Two-electron density-matrix bounds for carbon monosulfide (CS), (10e, 8o)

The bond length is set to 1.54 Å. H is the Coulomb Hamiltonian of 10 electrons in the 8 natural orbitals of a ¹A₁ CASSCF/cc-pVDZ solution, with 6 inner orbitals (4 a₁, 1 b₁, 1 b₂) kept full. This finite model is defined by its integrals in double precision, and its lower bounds say nothing about the continuum.

Orbitals (C2v labels; main atomic weights):
1 (a₁): mainly s (σ); S 3s 84%, C 2s 10%
2 (a₁): σ; C 2s 73%, S 3p 18%
3 (a₁): σ; C 2p 54%, S 3p 42%
4 (b₁), 5 (b₂): π; S 3p 70%, C 2p 29%
6 (b₁), 7 (b₂): π*; C 2p 68%, S 3p 30%
8 (a₁): σ*; S 3p 36%, C 2p 30%

The determinant Φ with occupations |22222000⟩ lies at −435.3255 hartree. E is H's lowest singlet eigenvalue, in millihartree (mEh) from there, and −E will be called the correlation energy. How closely does each positivity condition bound E, and what does it forbid?

Energy bounds are rounded outwards (lower ones down, upper ones up). The gaps and percentages that follow come from the printed numbers, and are rounded down where marked ≥.

⟨H⟩ is linear in the one- and two-electron density matrices (the moments), so its minimum under conditions that every state obeys is a lower bound, here certified in interval arithmetic. The minimizing moments are called the optimum. With annihilators a, occupations n = a†a and their total N, ⟨B†B⟩ ≥ 0 for any linear combination B of monomials aa (D), a†a† (Q) or a†a (G). For aaa (T1) or a†aa (T2), the three-electron terms cancel in ⟨B†B + BB†⟩ ≥ 0. The moments are spin-invariant, and obey the sum rules ⟨X(N − 10)⟩ = ⟨XS_z⟩ = 0 for X = 1 or a†a. So the 10 electrons form 15 singlet and 30 triplet pairs, and the 6 holes 6 and 9. The 352 distinct moments fill blocks of these sizes.
operators | A₁ | A₂ | B₁ | B₂
D, Q, spin 0 | 16 | 4 | 8 | 8
D, Q, spin 1 | 8 | 4 | 8 | 8
G, spin 0 | 24 | 8 | 16 | 16
G, spin 1 | 24 | 8 | 16 | 16
T1, spin 1/2 | 52 | 32 | 42 | 42
T1, spin 3/2 | 12 | 16 | 14 | 14
T2, spin 1/2 | 160 | 96 | 128 | 128
T2, spin 3/2 | 64 | 48 | 56 | 56

H couples Φ by V = 171 mEh to a function with occupations |22211110⟩ that lies Δ = 877 above it, so those two alone reach about Δ/2 − √(V² + Δ²/4) = −32. Full CI (328 ¹A₁ functions) gives a state Ψ with the leading weights |22222000⟩ 0.917, |22211110⟩ 0.018, |22202200⟩ 0.012, |22220020⟩ 0.012, |22112101⟩ 0.0081, |22121011⟩ 0.0081 and occupations 1.996, 1.976, 1.971, 1.941, 1.941, 0.072, 0.072, 0.031. Ψ proves E ≤ −109.275 and is numerically exact, so a lower bound's gap to that is its own slack. Among cheaper upper bounds, CISD (44 functions) gives −98.5, CISDT (127 functions) gives −103.1 and CISDTQ (251 functions) gives −108.60.

In the ladder, Pauli caps each spin orbital at one electron. An eigenvalue is the least value of a condition's mean square over B with coefficients of norm 1, and the last column has those below −10⁻⁵ of the next two conditions, at each optimum.
conditions | E ≥ | gap | gap over −E | seconds | eigenvalues
D | −7075 | 6965.725 | 6374% | 0.05 | Q −3.8, G −19
D+Pauli | −4796 | 4686.725 | 4289% | 0.05 | Q −1.0, G −6.8
DQ | −633 | 523.725 | 479% | 0.07 | G −1.4, T1 −0.31
DG | −153.0 | 43.725 | 40% | 0.1 | Q −0.095, T1 −0.079
DQG | −119.56 | 10.285 | 9.4% | 0.1 | T1 −0.0082, T2 −0.015
DQG+T1 | −116.25 | 6.975 | 6.4% | 0.3 | T2 −0.0048
DQG+T2 | −109.968 | 0.693 | 0.63% | 1.7 | –
DQG+T1+T2 | −109.968 | 0.693 | 0.63% | 1.8 | –

D alone lets orbital 1 [mainly s (σ)] hold 4.51 electrons, and Pauli closes 33% of the D gap.

The D+Pauli optimum violates Q, for example on orbital 2 [σ]. For B = a†₂↑a†₂↓, B†B = (1−n₂↑)(1−n₂↓) = 1 − n₂↑ − n₂↓ + n₂↑n₂↓ has the mean 0.011 in Ψ, but −0.580 in that optimum. In all, Q closes 89% of the D+Pauli gap. Imposing this inequality alone gives E ≥ −4775, or 0.5% of the gain from Q.

The DQ optimum violates G, for example on orbitals 3 [σ], 4 [π], 6 [π*] and 8 [σ*]. Take B₁ = a†₈↓a₃↓, B₂ = a†₆↑a₄↑ and B₃ = a†₃↑a₈↑.
rounded mean of | Ψ | DQ
B₁†B₁ = n₃↓(1−n₈↓) = n₃↓ − n₃↓n₈↓ | 0.983 | 0.819
B₂†B₂ = n₄↑(1−n₆↑) = n₄↑ − n₄↑n₆↑ | 0.963 | 0.811
B₃†B₃ = (1−n₃↑)n₈↑ = n₈↑ − n₃↑n₈↑ | 0.013 | 0.164
B₁†B₂ = a†₃↓a₈↓a†₆↑a₄↑ = −a†₃↓a†₆↑a₈↓a₄↑ | 0.013 | −0.002
B₁†B₃ = a†₃↓a₈↓a†₃↑a₈↑ = a†₃↑a†₃↓a₈↓a₈↑ | −0.058 | −0.377
B₂†B₃ = a†₄↑a₆↑a†₃↑a₈↑ = −a†₃↑a†₄↑a₈↑a₆↑ | −0.043 | −0.363
For B = B₁ + B₂ + 2B₃, the last column gives ⟨B†B⟩ = 0.819 + 0.811 + 4×0.164 − 2×0.002 − 4×0.377 − 4×0.363 = −0.678, against 1.620 in Ψ. In all, G closes 98% of the DQ gap. Imposing this 3×3 block alone gives E ≥ −620, or 2.5% of the gain from G. All of G on these 4 orbitals gives E ≥ −514, or 23% of that gain.

The DG optimum violates Q, for example on orbitals 4 [π] and 6 [π*]. Take B₁ = a†₆↑a†₆↓ and B₂ = a†₄↑a†₄↓.
rounded mean of | Ψ | DG
B₁†B₁ = (1−n₆↑)(1−n₆↓) = 1 − n₆↑ − n₆↓ + n₆↑n₆↓ | 0.949 | 0.930
B₂†B₂ = (1−n₄↑)(1−n₄↓) = 1 − n₄↑ − n₄↓ + n₄↑n₄↓ | 0.015 | 0.007
B₁†B₂ = a₆↓a₆↑a†₄↑a†₄↓ = a†₄↑a†₄↓a₆↓a₆↑ | −0.112 | −0.149
In the last column the cross term's size exceeds the Cauchy–Schwarz limit √(0.930×0.007) = 0.081. For B = B₁ + 5B₂, ⟨B†B⟩ = 0.930 + 25×0.007 − 10×0.149 = −0.385, against 0.204 in Ψ. In all, Q closes 76% of the DG gap. Imposing this 2×2 block alone gains next to nothing. All of Q on these 2 orbitals gives E ≥ −152.8, or 0.6% of the gain from Q.

The DQG optimum violates T1, for example on orbitals 2 [σ], 4, 5 [π] and 6, 7 [π*]. Take B₁ = a₅↑a₄↑a₂↓ and B₂ = a₇↑a₆↑a₂↓ (braces are anticommutators).
rounded mean of | Ψ | DQG
{B₁†, B₁} = n₂↓n₄↑n₅↑ + (1−n₂↓)(1−n₄↑)(1−n₅↑) = 1 − n₂↓ − n₄↑ − n₅↑ + n₂↓n₄↑ + n₂↓n₅↑ + n₄↑n₅↑ | 0.9341 | 0.9292
{B₂†, B₂} = n₂↓n₆↑n₇↑ + (1−n₂↓)(1−n₆↑)(1−n₇↑) | 0.0050 | −0.0005
{B₁†, B₂} = [n₂↓ + (1−n₂↓)]a†₄↑a†₅↑a₇↑a₆↑ = a†₄↑a†₅↑a₇↑a₆↑ | 0.0525 | 0.0464
The last column's −0.0005 for B₂ is already impossible, and the cross term makes it worse. For B = B₁ − 12B₂, ⟨B†B + BB†⟩ = 0.9292 − 144×0.0005 − 24×0.0464 = −0.2564, against 0.3941 in Ψ. In all, T1 closes 32% of the DQG gap. Imposing this 2×2 block alone gives E ≥ −119.44, or 3.6% of the gain from T1. All of T1 on these 5 orbitals gives E ≥ −118.97, or 18% of that gain.

The DQG optimum violates T2, for example on orbitals 2 [σ], 4 [π] and 7 [π*]. Take B₁ = a†₄↑a₇↑a₂↑ and B₂ = a†₄↓a₇↓a₂↑.
rounded mean of | Ψ | DQG
{B₁†, B₁} = n₂↑(1−n₄↑)n₇↑ + (1−n₂↑)n₄↑(1−n₇↑) = n₄↑ − n₂↑n₄↑ + n₂↑n₇↑ − n₄↑n₇↑ | 0.0111 | 0.0030
{B₂†, B₂} = n₂↑(1−n₄↓)n₇↓ + (1−n₂↑)n₄↓(1−n₇↓) | 0.0110 | 0.0020
{B₁†, B₂} = −[n₂↑ + (1−n₂↑)]a†₄↓a†₇↑a₇↓a₄↑ = −a†₄↓a†₇↑a₇↓a₄↑ | −0.0027 | −0.0056
In the last column the cross term's size exceeds the Cauchy–Schwarz limit √(0.0030×0.0020) = 0.0024. For B = B₁ + B₂, ⟨B†B + BB†⟩ = 0.0030 + 0.0020 − 2×0.0056 = −0.0062, against 0.0167 in Ψ. In all, T2 closes 93% of the DQG gap. Imposing this 2×2 block alone gives E ≥ −119.51, or 0.5% of the gain from T2. All of T2 on these 3 orbitals gives E ≥ −119.24, or 3.3% of that gain.

The DQG+T1 optimum violates T2, for example on orbitals 2, 3 [σ] and 8 [σ*]. Take B₁ = a†₂↓a₈↑a₃↑ and B₂ = a†₂↓a₈↑a₂↑.
rounded mean of | Ψ | DQG+T1
{B₁†, B₁} = (1−n₂↓)n₃↑n₈↑ + n₂↓(1−n₃↑)(1−n₈↑) = n₂↓ − n₂↓n₃↑ − n₂↓n₈↑ + n₃↑n₈↑ | 0.0015 | 0.0047
{B₂†, B₂} = n₂↑(1−n₂↓)n₈↑ + (1−n₂↑)n₂↓(1−n₈↑) | 0.0008 | 0.0008
{B₁†, B₂} = [(1−n₂↓)n₈↑ − n₂↓(1−n₈↑)]a†₃↑a₂↑ = −(n₂↓ − n₈↑)a†₃↑a₂↑ | −0.0007 | −0.0038
In the last column the cross term's size exceeds the Cauchy–Schwarz limit √(0.0047×0.0008) = 0.0019. For B = B₁ + B₂, ⟨B†B + BB†⟩ = 0.0047 + 0.0008 − 2×0.0038 = −0.0021, against 0.0009 in Ψ. In all, T2 closes 90% of the DQG+T1 gap. Imposing this 2×2 block alone gives E ≥ −116.07, or 2.9% of the gain from T2. All of T2 on these 3 orbitals gives E ≥ −115.67, or 9.2% of that gain.

The optima's moments, here and above, are uncertified. In this selection, n with no arrow counts both spins, and S is an orbital's spin.
rounded mean of | Ψ | DQG+T1+T2 | DQG+T1 | DQG | DQ
n₁ | 1.996 | 1.996 | 1.994 | 1.994 | 1.986
n₂ | 1.976 | 1.976 | 1.971 | 1.969 | 1.945
n₃ | 1.971 | 1.970 | 1.963 | 1.964 | 1.659
n₄, n₅ | 1.941 | 1.939 | 1.934 | 1.930 | 1.653
n₆, n₇ | 0.072 | 0.074 | 0.084 | 0.089 | 0.377
n₈ | 0.031 | 0.031 | 0.034 | 0.036 | 0.350
a†₆↑a†₆↓a₄↓a₄↑ | −0.112 | −0.114 | −0.120 | −0.125 | −0.356
a†₆↑a†₆↓a₂↓a₂↑ | −0.070 | −0.070 | −0.079 | −0.081 | −0.103
a†₈↑a†₈↓a₃↓a₃↑ | −0.058 | −0.059 | −0.063 | −0.065 | −0.377
S₄·S₆ | −0.019 | −0.019 | −0.020 | −0.016 | −0.030
S₃·S₈ | −0.013 | −0.013 | −0.013 | −0.013 | −0.005

So −109.968 ≤ E ≤ −109.275. CISD provably holds at least 98.5/119.56 ≥ 82.3% of the correlation energy by DQG, and 98.5/109.968 ≥ 89.5% by DQG+T1+T2.